Using the spin of an open shell in a 2-RDM bound: 6 electrons in 6 orbitals of the triplet [CH2]N=N[O] with its C–N2–N3–O dihedral at 130°

The triplet CH₂N₂O (SMILES [CH2]N=N[O], with its heavy atoms numbered from the left), turned about its N2–N3 bond so that the dihedral C–N2–N3–O is 130° (from 180°). Bond lengths in Å: C–N2 1.29; N3–O 1.22. We keep 6 electrons in 6 localized ROHF/6-31G orbitals of the triplet, and freeze the other 24. Filled in the mean field: 1 = σ(C–N2), 2 = π(C–N2). Half filled: 3 = π*(N3–O), 4 = π*′(N3–O). Empty: 5 = π*(C–N2), 6 = σ*(C–N2).

H = Σ h_pq E_pq + ½ Σ (pq|rs)(E_pq E_rs − δ_qr E_ps), where E_pq = a_p†a_q + b_p†b_q, and a and b annihilate up and down electrons. Our bounds are for this finite model, defined by these rounded integrals, with h_pq = h_qp, (pq|rs) = (qp|rs) = (rs|pq) and all others zero. Repulsion integrals under 15 were replaced by their mean field. All energies are in millihartree.
h11 = −3520, h22 = −2602, h33 = −1955, h44 = −2051, h55 = −2249, h66 = −2086, h13 = −2, h14 = 50, h16 = 227, h23 = 16, h24 = −16, h25 = 274, h34 = 76, h35 = 46, h36 = 2, h45 = 43, h46 = 24, h56 = 16
(11|11) = 808, (11|22) = 551, (11|33) = 261, (11|44) = 317, (11|55) = 540, (11|66) = 715, (22|22) = 490, (22|33) = 258, (22|44) = 304, (22|55) = 487, (22|66) = 524, (33|33) = 560, (33|44) = 460, (33|55) = 261, (33|66) = 250, (44|44) = 527, (44|55) = 313, (44|66) = 303, (55|55) = 511, (55|66) = 539, (66|66) = 691
(12|12) = 64, (15|15) = 26, (16|16) = 162, (24|24) = 18, (25|25) = 146, (26|26) = 28, (34|34) = 32, (45|45) = 28, (56|56) = 41
(11|14) = −46, (11|16) = −67, (11|23) = −27, (11|24) = −27, (11|25) = −62, (11|34) = −23, (11|35) = −21, (11|45) = −33, (11|46) = −21, (22|14) = −19, (22|16) = −47, (22|23) = −19, (22|24) = −17, (22|25) = −64, (22|34) = −15, (22|35) = −16, (22|45) = −25, (33|14) = 15, (33|16) = −33, (33|23) = 39, (33|24) = 40, (33|25) = −37, (33|34) = 18, (33|35) = 36, (33|45) = 51, (33|46) = 18, (44|14) = 18, (44|16) = −34, (44|23) = 20, (44|24) = 44, (44|25) = −40, (44|34) = −18, (44|35) = 28, (44|45) = 60, (44|46) = 21, (55|14) = −19, (55|16) = −27, (55|23) = −22, (55|24) = −22, (55|25) = −36, (55|35) = −19, (55|45) = −30, (66|14) = −40, (66|16) = −36, (66|23) = −28, (66|24) = −30, (66|25) = −34, (66|34) = −19, (66|35) = −25, (66|45) = −40, (66|46) = −22
(12|56) = 46, (15|26) = 26, (16|24) = −20, (16|25) = 118, (16|45) = −20, (16|46) = −18, (24|25) = −25, (24|45) = 18, (25|35) = −16, (25|45) = −24

How cheaply can we narrow the window on the energy E of the lowest triplet, and how much comes from its spin alone? The variational 2-RDM (two-electron reduced density matrix) lower bound, or bootstrap, is a semidefinite program. Its unknowns are the one- and two-body moments (expectation values), and it minimizes ⟨H⟩ under conditions that the true state meets. The moments that it finds, the minimizer, need not be those of any state. They can be taken real, and averaged over spin rotations. For an open shell, averaging over rotations makes the program smaller but the bound weaker. We start with the sum rules ⟨N⟩ = 6, ⟨E_pq N⟩ = 6⟨E_pq⟩ and ⟨S²⟩ = 2, and with ⟨O†O⟩ ≥ 0 for every O that removes two electrons (the P condition), adds two (Q) or moves one (G). Our plan from the start is to take the state with Sz = S in place of the average over rotations. In the first step we compare that with some cheap conditions, and then we set a target for the gap. At each later step we try further conditions, going on to larger ones, up to a limit, if none gains much. We shortlist them by their results, and from that list keep the cheapest that meets the target, or else the cheapest that gains at least two thirds as much as the best.

For orbital 1, say, α1 = a1†a1, β1 = b1†b1, α1′ = 1 − α1, n1 = E11, m1 = 2 − n1, S1 is its spin, and s1 and d1 project on single and double occupation. A configuration lists the number of electrons in each orbital. The upper bound comes from a trial state, here the lowest triplet eigenvector, at −10244.849. Its main configurations, with their weights rounded down, are 221100 95.0%, 201120 2.8%, 111111 0.80%, 211110 0.54%, 021102 0.28%, 201210 0.14%. Numbers are computed in floating point unless they are called proved. Proved bounds are rounded outwards. Unproved energies and gains can be off by 1 in their last digit, as we round them so that they add up. Working uses the printed numbers, an expectation value given without working uses the unrounded moments, and a 0 may be a small number rounded.

Step 1. P, Q and G give −10252.455, which leaves a gap of 7.606. We show a few of the moments, rounded, in units of 10⁻⁴. We mostly pick ones that differ a lot from the trial state's, or that a test below depends on.
moment | meaning | trial state | minimizer
d6 | σ*(C–N2) doubly occupied | 35 | 52
S1·S3 | spin correlation of σ(C–N2) and π*(N3–O) | 0 | 34
S2·S3 | spin correlation of π(C–N2) and π*(N3–O) | 7 | 93
S2·S6 | spin correlation of π(C–N2) and σ*(C–N2) | 20 | 32
S3·S6 | spin correlation of π*(N3–O) and σ*(C–N2) | 0 | 38
S4·S5 | spin correlation of π*′(N3–O) and π*(C–N2) | −15 | −77
E51E62 | electrons from σ(C–N2) to π*(C–N2) and from π(C–N2) to σ*(C–N2) | 153 | −44
Against the trial state, the minimizer changes the terms of H that move no electrons by +12.45. Among the others, it saves most on moving two electrons from σ(C–N2) and π(C–N2) to π*(C–N2) and σ*(C–N2) (−4.77), then an electron from π(C–N2) to π*(C–N2) (−3.46), then a pair from π(C–N2) to π*(C–N2) (−3.39).

In this step we search separately for inequalities that involve the total spin, and reserve up to two numbered tests for them, even if other kinds of test promise more. To find the other numbered tests, we scan thousands of simple inequalities at the minimizer, and pick a few that it breaks, favouring short ones with a large estimated gain.

(1) While π*(N3–O) holds one electron, the other orbitals have spin ½ or 3/2, to make 1 in all. Then S3·S = ½(S² + S3² − (S − S3)²) is 1 or −½. So S3·S ≤ s3.
⟨S3·S⟩ = ⟨¾ s3 + S1·S3 + S2·S3 + S3·S4 + S3·S5 + S3·S6⟩ = ¾(9972) + 34 + 93 + 2451 + 12 + 38 = 10107
⟨s3 − S3·S⟩ = 9972 − 10107 = −135, which is impossible. The trial state gives 0.4.

(2) X = β1′ + β3 + α6 − α1′ − β6 takes integer values, so X(X − 1) ≥ 0.
⟨½X(X − 1)⟩ = ⟨α1′ + β6 − α1′β1′ − α1′β3 + β1′β3 − α1′α6 + β1′α6 + α1′β6 − β1′β6 + β3α6 − β3β6 − α6β6⟩ = 91 + 90 − 49 − 57 + 35 − 88 + 52 + 52 − 88 + 32 − 57 − 52 = −39, which is impossible. The trial state gives 20. Mixing in 39/59 ≈ 66% of the trial state would repair it, so alone it can close at most that much of the gap.

(3) The spin of π(C–N2) can couple to σ*(C–N2) only while that holds one electron, and S2·S6 is −¾ in a singlet and ¼ in a triplet. So S2·S6 ≤ ¼ s6.
⟨¼ s6 − S2·S6⟩ = ¼(75) − 32 = −13.25, which is impossible. The trial state gives 1.2.

Erdahl's T2 condition is ⟨O†O + OO†⟩ ≥ 0 for any sum O of products of a creator followed by two annihilators. The three-body terms cancel. T2′ extends T2 by letting each of its two squares add its own single annihilators, on any of the same orbitals, to O. Braces limit O to some orbitals. Three sets in braces give the orbitals for each of O's three factors. Doublet or quartet limits O to that spin. We can ask that a few orbitals have a positive reduced density matrix, with only the electron numbers and spins that the other orbitals can complete. Its higher moments are new unknowns, shared with any other condition on those orbitals.
A condition's cost is its number of Lagrange multipliers: one for an equation or inequality, and r(r + 1)/2 for each spin block with r rows, which makes 2034 for P, Q and G. Its least eigenvalue is that of its matrix at the current minimizer, in the moments' units, with a row for each distinct product of operators. Its gain is the rise in the bound when we add it and solve again. A density matrix has a row for each allowed state. Higher moments are chosen to make the least eigenvalue as large as possible, even where kept conditions share them.
Instead of averaging over rotations, we can take the member |ψ⟩ of the multiplet with Sz = S. Its up and down moments are then separate unknowns, the sum rules say that N↑ − 4, N↓ − 2 and S₊ = Σ a_p†b_p annihilate it, and each block has one change in Sz instead of one spin.
To search for good orbitals for a type of condition, we estimate the gains of many choices, solve with up to three of the most promising, and list the best. Other candidates may just take the orbitals of a numbered test. In all we solve with 15 conditions, and list 10.
condition | cost | least eigenvalue | gain
(2) alone | 1 | – | 0.122
(3) alone | 1 | – | 0.125
(1) alone | 1 | – | 0.134
(1) for every choice of orbitals | 6 | – | 0.134
(2) for every choice of orbitals | 60 | – | 0.140
quartet T2 on {1,2,5,6} | 300 | −20 | 1.558
quartet T2 on {3,4,5,6}†{1,5,6}{2,5,6} | 300 | −71 | 0.889
T2′ on {2,5}†{3,4}{3,4,5} | 321 | −198 | 1.181
density matrix of {2,3,4,5} | 813 | −6.9 | 3.336
P, Q and G for Sz = S | 5772 | – | 5.835
Taking Sz = S gains most in this table, but we put a low cap on the others' cost. Adding all of T1 instead, as defined below, would gain 6.529 at a cost of 2695. As planned, we take Sz = S from now on, and the gap falls to 1.771. We set a target of 0.4.

Step 2.
moment | meaning | trial state | minimizer
d6 | σ*(C–N2) doubly occupied | 35 | 46
n5 | electrons in π*(C–N2) | 765 | 817
α4 − β4 | spin density of π*′(N3–O) | 9900 | 9878
α5 − β5 | spin density of π*(C–N2) | 65 | 83
E51E62 | electrons from σ(C–N2) to π*(C–N2) and from π(C–N2) to σ*(C–N2) | 153 | 64

T1 is like T2, but for products of three annihilators. The negative eigenvalues of the whole T1 matrix, over spin orbitals, add up to −240 in those units, with most weight on products of the orbitals 126 (17%), 156 (12%), 256 (11%) and 125 (9%). Those of T2 add up to −1147, led by 6†26 (5%), 5†16 (5%), 6†16 (5%) and 6†56 (5%).

Spin-resolved P, Q and G count only the part of O|ψ⟩ whose spin equals its Sz = M ≥ 0. With O′ = [S₊, O] and O″ = [S₊, O′], its squared norm is ⟨O†O⟩ − ⟨O′†O′⟩/(2M + 2) + ⟨O″†O″⟩/(2(2M + 2)(2M + 3)).
(4) O = b1†b6† leads to M = 0, and has O′ = b1†a6† + a1†b6† and O″ = 2 a1†a6†.
⟨O†O⟩ = ⟨β1′ − β1′β6⟩ = 83 − 80 = 3
⟨O′†O′⟩ = ⟨α1′ + β1′ − β1′α6 − α1′β6 − 2 a1†b6†b1a6⟩ = 79 + 83 − 45 − 44 − 2(31) = 11
⟨O″†O″⟩ = ⟨4 α1′ − 4 α1′α6⟩ = 4(79) − 4(77) = 8
So the part with that spin has a squared norm proportional to 12⟨O†O⟩ − 6⟨O′†O′⟩ + ⟨O″†O″⟩ = 12(3) − 6(11) + 8 = −22, which is impossible. The trial state gives 25. So alone it can close at most 22/47 ≈ 47% of the gap.

(5) The spin of σ*(C–N2) can't pair fully with σ(C–N2) and π*(C–N2) at once. They have spin j ≤ 1, and its product with a spin ½ is at least −(j + 1)/2. So S6·(S1 + S5) ≥ −s6.
⟨s6 + S1·S6 + S5·S6⟩ = 72 + (−49) + (−38) = −15, which is impossible. The trial state gives 1.6.

We solve with 13 conditions, and list 10.
condition | cost | least eigenvalue | gain
(4) alone | 1 | – | 0.004
density matrix of {1,2,6} | 205 | – | 0.373
density matrix of {1,5,6} | 205 | – | 0.360
T2′ on {2,6} | 216 | −10 | 0.011
T1 on {1,2}{1,5,6}{2,5,6} | 526 | −13 | 0.732
T1 on {1,2,5,6} | 620 | −13 | 0.786
T2 on {2,5,6}†{6}{1,2,5} | 846 | −15 | 0.474
spin-resolved Q | 906 | −6.9 | 0.024
spin-resolved P | 906 | −5.5 | 0.013
spin-resolved G | 3960 | −11 | 0.143
We keep T1 on {1,2}{1,5,6}{2,5,6}, and the gap falls to 1.039.

Step 3.
moment | meaning | trial state | minimizer
m2 | holes in π(C–N2) | 761 | 785
n5 | electrons in π*(C–N2) | 765 | 791
α2 − β2 | spin density of π(C–N2) | 45 | 54
α4 − β4 | spin density of π*′(N3–O) | 9900 | 9883
E61E52 | electrons from σ(C–N2) to σ*(C–N2) and from π(C–N2) to π*(C–N2) | −1613 | −1661

The negative eigenvalues of T1 add up to −118, led by 256 (9%), 126 (8%), 125 (7%) and 146 (6%). Those of T2 add up to −555, led by 5†26 (5%), 2†15 (4%), 2†25 (4%) and 5†25 (4%).

We solve with 23 conditions, and list 12. From a long list like this one we also drop some at random, but never the best of all.
condition | cost | least eigenvalue | gain
density matrix of {1,5,6} | 205 | – | 0.057
T2′ on {1,2} | 216 | 18 | 0.000
T1 on {1,2,5,6} | 620 | −2.3 | 0.054
density matrices of {1,2,6}, {1,4,5}, {1,4,6} and {1,5,6} | 820 | – | 0.168
T1 on {2}{2,5,6}{1,3,4,5,6} | 868 | −3.1 | 0.083
spin-resolved Q | 906 | −0.23 | 0.004
spin-resolved P | 906 | −0.35 | 0.003
T2′ on {1,6}†{1,6}{2,5} | 1128 | −2.4 | 0.080
T1 on {1,2,4,5,6} | 2660 | −6.2 | 0.415
spin-resolved G | 3960 | −1.6 | 0.062
T2 on {2,5,6}†{1,2,6}{1,2,4,6} | 4374 | −3.4 | 0.097
T1 on {1,2,4}{4,5,6}{1,2,3,5,6} | 5454 | −6.7 | 0.370
The last addition has cut the gain of T1 on {1,2,5,6} from 0.786 to 0.054. We keep T1 on {1,2,4,5,6}, and the gap falls to 0.624.

Step 4.
moment | meaning | trial state | minimizer
n5 | electrons in π*(C–N2) | 765 | 778
s3 | π*(N3–O) singly occupied | 9989 | 9983
α3 − β3 | spin density of π*(N3–O) | 9989 | 9982
α5 − β5 | spin density of π*(C–N2) | 65 | 71
E61E52 | electrons from σ(C–N2) to σ*(C–N2) and from π(C–N2) to π*(C–N2) | −1613 | −1672
Against the trial state, the minimizer changes the terms of H that move no electrons by +1.44. Among the others, it saves most on moving two electrons from σ(C–N2) and π(C–N2) to π*(C–N2) and σ*(C–N2) (−1.23).

The negative eigenvalues of T1 add up to −39, led by 125 (12%), 256 (11%), 155 (7%) and 226 (7%). Those of T2 add up to −215, led by 5†25 (6%), 2†25 (6%), 2†15 (5%) and 5†26 (5%).

We solve with 12 conditions, and list 9.
condition | cost | least eigenvalue | gain
density matrix of {1,2,3} | 205 | – | 0.000
spin-resolved P | 906 | −0.10 | 0.002
spin-resolved Q | 906 | −0.13 | 0.002
T1 on {1,2,3,5,6} | 2660 | −3.3 | 0.067
spin-resolved G | 3960 | −1.4 | 0.012
T2 on {1,2,3,4,5,6}†{1,6}{1,5,6} | 4764 | −1.1 | 0.023
T1 on {1,2,4}{4,5,6}{1,2,3,5,6} | 5454 | −2.6 | 0.105
all of T1 | 8610 | −4.4 | 0.221
T2 on {1,2,4,5,6}†{5,6}{1,2,4,5} | 13470 | −4.6 | 0.083
We keep all of T1, and the gap falls to 0.403.

Step 5.
moment | meaning | trial state | minimizer
m1 | holes in σ(C–N2) | 151 | 156
α2 − β2 | spin density of π(C–N2) | 45 | 46
α4 − β4 | spin density of π*′(N3–O) | 9900 | 9898
S1·S6 | spin correlation of σ(C–N2) and σ*(C–N2) | −48 | −52
E61E52 | electrons from σ(C–N2) to σ*(C–N2) and from π(C–N2) to π*(C–N2) | −1613 | −1668

The whole T1 matrix has hardly any negative part. The negative eigenvalues of T2 add up to −46, led by 5†25 (13%), 2†25 (10%), 6†16 (9%) and 2†15 (6%).

We solve with 6 conditions, and list 5.
condition | cost | least eigenvalue | gain
spin-resolved Q | 906 | −0.05 | 0.001
spin-resolved P | 906 | −0.06 | 0.000
T2′ on {1,2,3} | 1896 | 0.35 | 0.000
spin-resolved G | 3960 | −0.13 | 0.004
T1 on {1,2,4}{4,5,6}{1,2,3,5,6} | 5454 | 0 | 0.000
We keep spin-resolved G, and the gap falls to 0.399.

That meets the target. All three spin-resolved conditions, in place of our additions, would leave 1.620. Leaving out each addition in turn would lose 0.000, 0.000, 0.213 and 0.004. So T1 on {1,2,4,5,6}, the costliest that the target can spare, could now be dropped, which would save 2660 and leave a gap of 0.399. For comparison, P, Q and G for Sz = S would leave 0.403 with all of T1 at a cost of 8610, or 0.019 with all of T2′ at a cost of 109632.

For the conditions that we kept, the Lagrange multipliers write H as a constant plus terms with nonnegative expectation values (a sum-of-squares certificate, too long to print). Rounding them and the trial state, checking in exact arithmetic and rounding the result outwards proves −10245.248 ≤ E ≤ −10244.848.
Evaluating the certificate in the trial state shows where the remaining gap is, rounded so as to add up: 0.012 in P, 0.028 in Q, 0.018 in G, 0.079 in all of T1 and 0.262 in spin-resolved G. The other conditions have under 0.001 each.